Exactly solvable pieces for the spin-2 Heisenberg model on the square-hexagon-dodecagon lattice with the short diagonals of its hexagons, J = (2/3, 1, 2/3, 2/3)

Spins 2 sit on the infinite square-hexagon-dodecagon lattice with the short diagonals of its hexagons. Its 2D cell has twelve sites (A1 to A12), and A12(0,1) is A12 shifted by (0,1) cells. Each cell's 30 bonds form four symmetry classes:
class 1, J₁ = 2/3: A1–A7, A2–A5, A3–A4, A6–A11, A8–A12, A9–A10 (making dimers)
class 2, J₂ = 1: A1–A12(0,1), A2–A6, A3–A9(1,0), A4–A10(1,0), A5–A11, A7–A8(0,1) (making dimers)
class 3, J₃ = 2/3: A1–A2, A3–A7, A4–A5, A6–A9, A8–A11, A10–A12 (making dimers)
class 4, J₄ = 2/3: A1–A3, A1–A5, A2–A4, A2–A7, A3–A5, A4–A7, A6–A8, A6–A10, A8–A10, A9–A11, A9–A12, A11–A12 (short diagonals, making triangles)
H = Σ J Sᵢ·Sⱼ counts each bond once, with ħ = 1. Bound the ground-state energy per site, e.

Decimal bounds are rounded outwards (lower ones down, upper ones up). Gaps and percentages come from the printed numbers.

Let cₖ be the mean of ⟨S·S⟩ over class k. The classes have 1/2, 1/2, 1/2 and 1 bonds per site, so e = (1/3)c₁ + (1/2)c₂ + (1/3)c₃ + (2/3)c₄. An operator inequality on a small piece, averaged over its symmetry copies, constrains c₁, c₂, c₃ and c₄ in any state. Minimizing e under such constraints gives a lower bound. A piece's sites are numbered as listed, and a sum of spins shares its letter with its quantum number.

Single bonds allow −6 ≤ c₁, c₂, c₃, c₄ ≤ 4, so e ≥ −11, with the optimum c = (−6, −6, −6, −6).

Stars.
(a) On the three-arm star {A1, A2, A7, A12(0,1)}, K = S₂+S₃+S₄ and T = S₁+K give S₁·K = (1/2)T(T+1) − (1/2)K(K+1) − 3, with minimum −14 at (K, T) = (6, 4) (next −12 at (5, 3), then −10 at (4, 2)). Its bonds 1–3 (class 1), 1–4 (class 2) and 1–2 (class 3) give c₁ + c₂ + c₃ ≥ −14, which the last optimum's −18 violates.
(b) On the four-arm star {A1, A2, A3, A5, A12(0,1)}, K = S₂+S₃+S₄+S₅ and T = S₁+K give S₁·K = (1/2)T(T+1) − (1/2)K(K+1) − 3, with minimum −18 at (K, T) = (8, 6) (next −16 at (7, 5), then −14 at (6, 4)). Its bonds 1–5 (class 2), 1–2 (class 3) and 1–3, 1–4 (class 4) give c₂ + c₃ + 2c₄ ≥ −18, which the last optimum's −24 violates.
(c) The four-arm star {A1, A3, A5, A7, A12(0,1)} has the levels of (b). Its bonds 1–4 (class 1), 1–5 (class 2) and 1–2, 1–3 (class 4) give c₁ + c₂ + 2c₄ ≥ −18, which the last optimum's −24 violates.
By (a), (b) and (c), e = (1/6)(c₁ + c₂ + c₃) + (1/6)(c₂ + c₃ + 2c₄) + (1/6)(c₁ + c₂ + 2c₄) ≥ −7/3 − 3 − 3 = −25/3, now at c = (−4, −6, −4, −4).

Simplices.
(d) On the triangle {A1, A3, A7}, T = S₁+S₂+S₃ gives S₁·S₂ + S₁·S₃ + S₂·S₃ = (1/2)T(T+1) − 9, with minimum −9 at T = 0 (next −8 at 1, then −6 at 2). Its bonds 1–3 (class 1), 2–3 (class 3) and 1–2 (class 4) give c₁ + c₃ + c₄ ≥ −9, which the last optimum's −12 violates.
(e) The triangle {A1, A3, A5} has the levels of (d). Its three bonds of class 4 give 3c₄ ≥ −9, which the last optimum's −12 violates.
By c₂ ≥ −6, (d) and (e), e = (1/2)c₂ + (1/3)(c₁ + c₃ + c₄) + (1/9)(3c₄) ≥ −3 − 3 − 1 = −7, now at c = (−4, −6, −2, −3).

Complete multipartite pieces gain nothing, as c = (−4, −6, −2, −3) still satisfies all 6 inequalities kept for these pieces, which aren't listed here.

Pieces with weighted inner bonds.
(f) On the 6-site piece {A1, A12(0,1), A2, A3, A5, A7}, K = S₃+S₄, L = S₅+S₆, M = K+L, N = S₂+M and T = S₁+N give 5S₁·N + 2K·L = (5/2)T(T+1) − (5/2)N(N+1) + M(M+1) − L(L+1) − K(K+1) − 15, with minimum −90 at (K, L, M, N, T) = (4, 4, 4, 6, 4) and (4, 4, 5, 7, 5) (next −88 at (4, 4, 3, 5, 3) and (4, 4, 6, 8, 6)). Its bonds 1–6, 3–5 (class 1), 1–2 (class 2), 1–3, 4–6 (class 3) and 1–4, 1–5, 3–6, 4–5 (class 4), counted with their weights, give 7c₁ + 5c₂ + 7c₃ + 14c₄ ≥ −90, which the last optimum's −114 violates.
By c₂ ≥ −6 and (f), e = (11/42)c₂ + (1/21)(7c₁ + 5c₂ + 7c₃ + 14c₄) ≥ −11/7 − 30/7 = −41/7, now at c = (−27/14, −6, −39/14, −27/14).

Trial states give upper bounds.
Point the spins in a plane, with A1 at 0°, A2 at 120°, A3 at 120°, A4 at 0°, A5 at 240°, A6 at 300°, A7 at 240°, A8 at 180°, A9 at 180°, A10 at 60°, A11 at 60°, A12 at 300°, and turn them by 120° and 240° per cell along the two axes. Then c₁ = 4cos 120°, c₂ = 4cos 180°, c₃ = 4cos 120° and c₄ = 4cos 120°, so e ≤ −14/3 < −4.6666.
Put A4, A5, A6, A7, A9 and A12 down and A1, A2, A3, A8, A10 and A11 up in every cell. Then 6 of 6, 6 of 6, 2 of 6 and 8 of 12 bonds are antiparallel, so c = (−4, −4, 4/3, −4/3) and e ≤ −34/9 < −3.7777.
On each antiparallel bond, with i up and j down, now apply exp(−2iθ SˣᵢSʸⱼ), and write s = sin θ, u = cos θ. These gates commute, and a partner of spin S shortens a site's mean spin by u^(2S). Summing 2S over a site's partners gives m = 12 (A1, A4, A8, A9) and 16 (A2, A3, A5, A6, A7, A10, A11, A12). With g = uᵐ⁻¹, a gated bond's ⟨S·S⟩ is multiplied by gᵢgⱼ + s(gᵢ + gⱼ), and any other's by u^(2S) for each partner that its ends don't share:
  c₁ = −(8/3)u²⁶ − (4/3)u³⁰ − (8/3)su¹¹ − (16/3)su¹⁵
  c₂ = −(8/3)u²⁶ − (4/3)u³⁰ − (8/3)su¹¹ − (16/3)su¹⁵
  c₃ = (8/3)u¹² − (4/3)u³⁰ − (8/3)su¹⁵
  c₄ = (4/3)u¹² − (4/3)u²⁶ − (4/3)u³⁰ − (4/3)su¹¹ − 4su¹⁵
At s = 0.08, c ≈ (−4.2766, −4.2766, 1.1517, −1.5624) and e ≤ −4.2215.
Or isolate the octahedra {A1, A4, A2, A3, A5, A7} and {A6, A12, A8, A9, A10, A11}, repeated in every cell. Rotation-averaged ground states make all other bonds vanish. On {A1, A4, A2, A3, A5, A7}, K = S₁+S₂, L = S₃+S₄, M = S₅+S₆ and T = K+L+M give (2/3)(K·L + K·M + L·M) = (1/3)T(T+1) − (1/3)M(M+1) − (1/3)L(L+1) − (1/3)K(K+1), with minimum −20 at (K, L, M, T) = (4, 4, 4, 0). So e ≤ (−2 × 20)/12 = −10/3 < −3.3333.

Each row keeps the pieces above it, except in the last column. Gaps run from the exact fractions above to the −14/3 of the coplanar state, relative to its magnitude.
pieces added | inequalities kept for these pieces (the strongest for each left side) | e ≥ | gap | e ≥ from these and single bonds
single bonds | 8 | −11.0000 | 136% | −11.0000
stars | 19 | −8.3334 | 79% | −8.3334
simplices | 2 | −7.0000 | 50% | −7.0000
complete multipartite pieces | 6 | −7.0000 | 50% | −9.0000
pieces with weighted inner bonds | 301 | −5.8572 | 26% | −5.8572
The last column also rests on:
  2c₁ + 2c₃ + 4c₄ ≥ −36, from equal weights on the complete bipartite graph of 2 + 4 sites {A1, A4, A2, A3, A5, A7}
  for complete multipartite pieces, e = (1/2)c₂ + (1/6)(2c₁ + 2c₃ + 4c₄) ≥ −3 − 6 = −9
Of the inequalities kept in all rows together, 321 aren't printed above, as no bound in the table needs them.

So −5.8572 ≤ e ≤ −4.6666. The coplanar state, with c = (−2, −4, −2, −2), leaves slack 2 in c₂ ≥ −6 and 14 in (f). Multiplied by 11/42 and 1/21, that is 44% and 56% of the gap of 25/21. With e ≤ −14/3, single bonds and the lettered inequalities force c₂ ≤ −1.454; −3.000 ≤ c₄ ≤ 1.500.